Thermal correlation of the spin-½ transverse-field Ising antiferromagnet on the sawtooth chain at T = 10

The infinite sawtooth chain has sites A and B in each cell (x). With a bare letter meaning cell 0, the bonds of type 1 are the translates of A–B and A–B(−1); those of type 2 are the translates of A–A(1). Each site has Pauli matrices X, Y, Z, and H is the sum of XᵢXⱼ over bonds of type 1, 2 XᵢXⱼ over bonds of type 2 and −3 Zᵢ over sites. Bound ⟨X₁X₂⟩, where spin 1 is on A and spin 2 is on A(1), in any equilibrium state at temperature T = 10 that has all of H's symmetries.

Bounds are rounded outwards (lower ones down, upper ones up), unless marked "about". Gaps come from the printed numbers.

In equilibrium no local operator a can lower the free energy, which gives the energy–entropy balance ⟨a†[H,a]⟩/T ≥ ⟨a†a⟩ ln(⟨a†a⟩/⟨aa†⟩). The right side is convex, and so at least its tangent (1 + t)⟨a†a⟩ − c⟨aa†⟩ whenever c ≥ eᵗ.

Number the nearby sites 3 = B, 4 = B(−1), 5 = A(−1), 6 = B(1), 7 = A(2). Then [H, X₁] = −6iY₁ and [H, Z₁] = −2iY₁X₃ − 2iY₁X₄ − 4iY₁X₂ − 4iY₁X₅, and so on. Symmetry, with complex conjugation, reduces the averages needed below to m₁ = ⟨X₁X₂⟩, m₂ = ⟨Y₁Y₂⟩, m₃ = ⟨Z₁Z₂⟩, m₄ = ⟨X₁X₃⟩, m₅ = ⟨X₂X₄⟩, m₆ = ⟨X₂X₅⟩, m₇ = ⟨Z₁⟩, m₈ = ⟨Z₁X₂X₄⟩, m₉ = ⟨X₁Z₂X₃⟩ and m₁₀ = ⟨Z₁X₂X₅⟩. Each inequality is scaled to whole numbers.

For a lower bound:
a = X₁X₂ + Y₁Y₂ − Z₁Z₂ has ⟨a†a⟩ = 3 + 2m₁ + 2m₂ − 2m₃, ⟨aa†⟩ = 3 + 2m₁ + 2m₂ − 2m₃ and ⟨a†[H,a]⟩ = −16m₁ − 24m₄ − 8m₅ − 16m₆, and with t = 0, c = 1 gives −2m₁ − 3m₄ − m₅ − 2m₆ ≥ 0.
a = X₂ − iY₂ + X₁Z₂ has ⟨a†a⟩ = 3 − 2m₁ + 2m₇, ⟨aa†⟩ = 3 + 2m₁ − 2m₇ and ⟨a†[H,a]⟩ = 20 − 22m₁ − 6m₂ − 4m₄ + 4m₅ + 8m₆ + 22m₇ + 2m₈ + 2m₉ + 4m₁₀, and with t = 1, c = 11/4 gives 85 + 146m₁ − 12m₂ − 8m₄ + 8m₅ + 16m₆ − 146m₇ + 4m₈ + 4m₉ + 8m₁₀ ≥ 0.
a = Z₂ − iX₁Y₂ − iY₁X₂ + Z₁ has ⟨a†a⟩ = 4 − 4m₁ + 4m₂ + 4m₃, ⟨aa†⟩ = 4 + 4m₁ − 4m₂ + 4m₃ and ⟨a†[H,a]⟩ = 16 − 32m₁ + 16m₂ + 16m₃ − 8m₄ + 8m₅ + 16m₆ + 48m₇, and with t = 1, c = 11/4 gives 23 + 79m₁ − 87m₂ + 23m₃ − 4m₄ + 4m₅ + 8m₆ + 24m₇ ≥ 0.
a = Z₂ − iX₁Y₂ + iY₁X₂ − Z₁ has ⟨a†a⟩ = 4 − 4m₁ − 4m₂ − 4m₃, ⟨aa†⟩ = 4 + 4m₁ + 4m₂ − 4m₃ and ⟨a†[H,a]⟩ = 16 − 32m₁ − 16m₂ − 16m₃ − 8m₄ + 8m₅ + 16m₆, and with t = 1, c = 11/4 gives 23 + 79m₁ + 87m₂ − 23m₃ − 4m₄ + 4m₅ + 8m₆ ≥ 0.
The positive operator (1 + X₂X₃)(1 + X₁X₃) gives 1 + m₁ + 2m₄ ≥ 0.
Added with weights 56, 1, 6, 6, 112, these make 473 + 1094m₁ − 12m₂ − 2m₇ + 4m₈ + 4m₉ + 8m₁₀ ≥ 0. As no m exceeds 1 in size, m₁ ≥ −503/1094, about −0.460.

For an upper bound:
a = X₁X₂ + Y₁Y₂ + Z₁Z₂ has ⟨a†a⟩ = 3 − 2m₁ − 2m₂ − 2m₃, ⟨aa†⟩ = 3 − 2m₁ − 2m₂ − 2m₃ and ⟨a†[H,a]⟩ = −16m₁ − 8m₄ + 8m₅ + 16m₆, and with t = 0, c = 1 gives −2m₁ − m₄ + m₅ + 2m₆ ≥ 0.
a = Z₂ + iX₁Y₂ + Z₁ has ⟨a†a⟩ = 3 + 2m₁ − 2m₂ + 2m₃, ⟨aa†⟩ = 3 − 2m₁ + 2m₂ + 2m₃ and ⟨a†[H,a]⟩ = −8 − 24m₁ + 8m₂ − 8m₃ − 16m₄ − 4m₅ − 8m₆ + 12m₇, and with t = 1/8, c = 17/15 gives −93 − 830m₁ + 638m₂ − 94m₃ − 192m₄ − 48m₅ − 96m₆ + 144m₇ ≥ 0.
a = Z₂ + iX₁Y₂ − iY₁X₂ − Z₁ has ⟨a†a⟩ = 4 + 4m₁ + 4m₂ − 4m₃, ⟨aa†⟩ = 4 − 4m₁ − 4m₂ − 4m₃ and ⟨a†[H,a]⟩ = −16 − 32m₁ − 16m₂ + 16m₃ − 24m₄ − 8m₅ − 16m₆, and with t = 1/8, c = 17/15 gives −47 − 367m₁ − 319m₂ + 47m₃ − 72m₄ − 24m₅ − 48m₆ ≥ 0.
a = X₂ − iY₂ − X₁Z₂ has ⟨a†a⟩ = 3 + 2m₁ + 2m₇, ⟨aa†⟩ = 3 − 2m₁ − 2m₇ and ⟨a†[H,a]⟩ = 4 − 10m₁ + 6m₂ − 12m₄ − 4m₅ − 8m₆ + 14m₇ − 2m₈ − 2m₉ − 4m₁₀, and with t = 1/2, c = 5/3 gives 27 − 220m₁ + 18m₂ − 36m₄ − 12m₅ − 24m₆ − 148m₇ − 6m₈ − 6m₉ − 12m₁₀ ≥ 0.
The positive operator (1 + X₂X₃)(1 + X₁X₃) gives 1 + m₁ + 2m₄ ≥ 0.
Added with weights 1101, 10, 21, 10, 2445, these make 798 − 17964m₁ − 139m₂ + 47m₃ − 3m₄ − 3m₅ − 6m₆ − 40m₇ − 60m₈ − 60m₉ − 120m₁₀ ≥ 0. As no m exceeds 1 in size, m₁ ≤ 319/4491, about 0.071.

Imposing this for every a on k connected sites, at 12 equally spaced t up to ±1.1, with stationarity and positive density matrices on k + 1 sites, is a semidefinite program. Gaps are relative to the size of a 14-site cluster's uncertified −0.18.
k | shapes of k sites | unknown averages | m₁ ≥ | m₁ ≤ | gap | time
1 | 2 | 8 | −0.990 | 0.484 | 819% | 0.5 s
2 | 2 | 39 | −0.318 | −0.085 | 129% | 0.3 s
3 | 4 | 183 | −0.225 | −0.141 | 47% | 5 s

At k = 3, the range is [−0.787, 0.832] without the balance inequalities, [−0.383, −0.137] with only the negative t, [−0.228, −0.114] with only the positive t, and [−0.231, −0.135] with four t up to ±0.9. Leaving out stationarity gives [−0.242, −0.122]. At other temperatures, with the t spaced to suit, it is [−0.052, −0.046] at T = 40, [−0.108, −0.085] at T = 20, [−0.421, −0.189] at T = 5 and [−0.544, −0.213] at T = 5/2.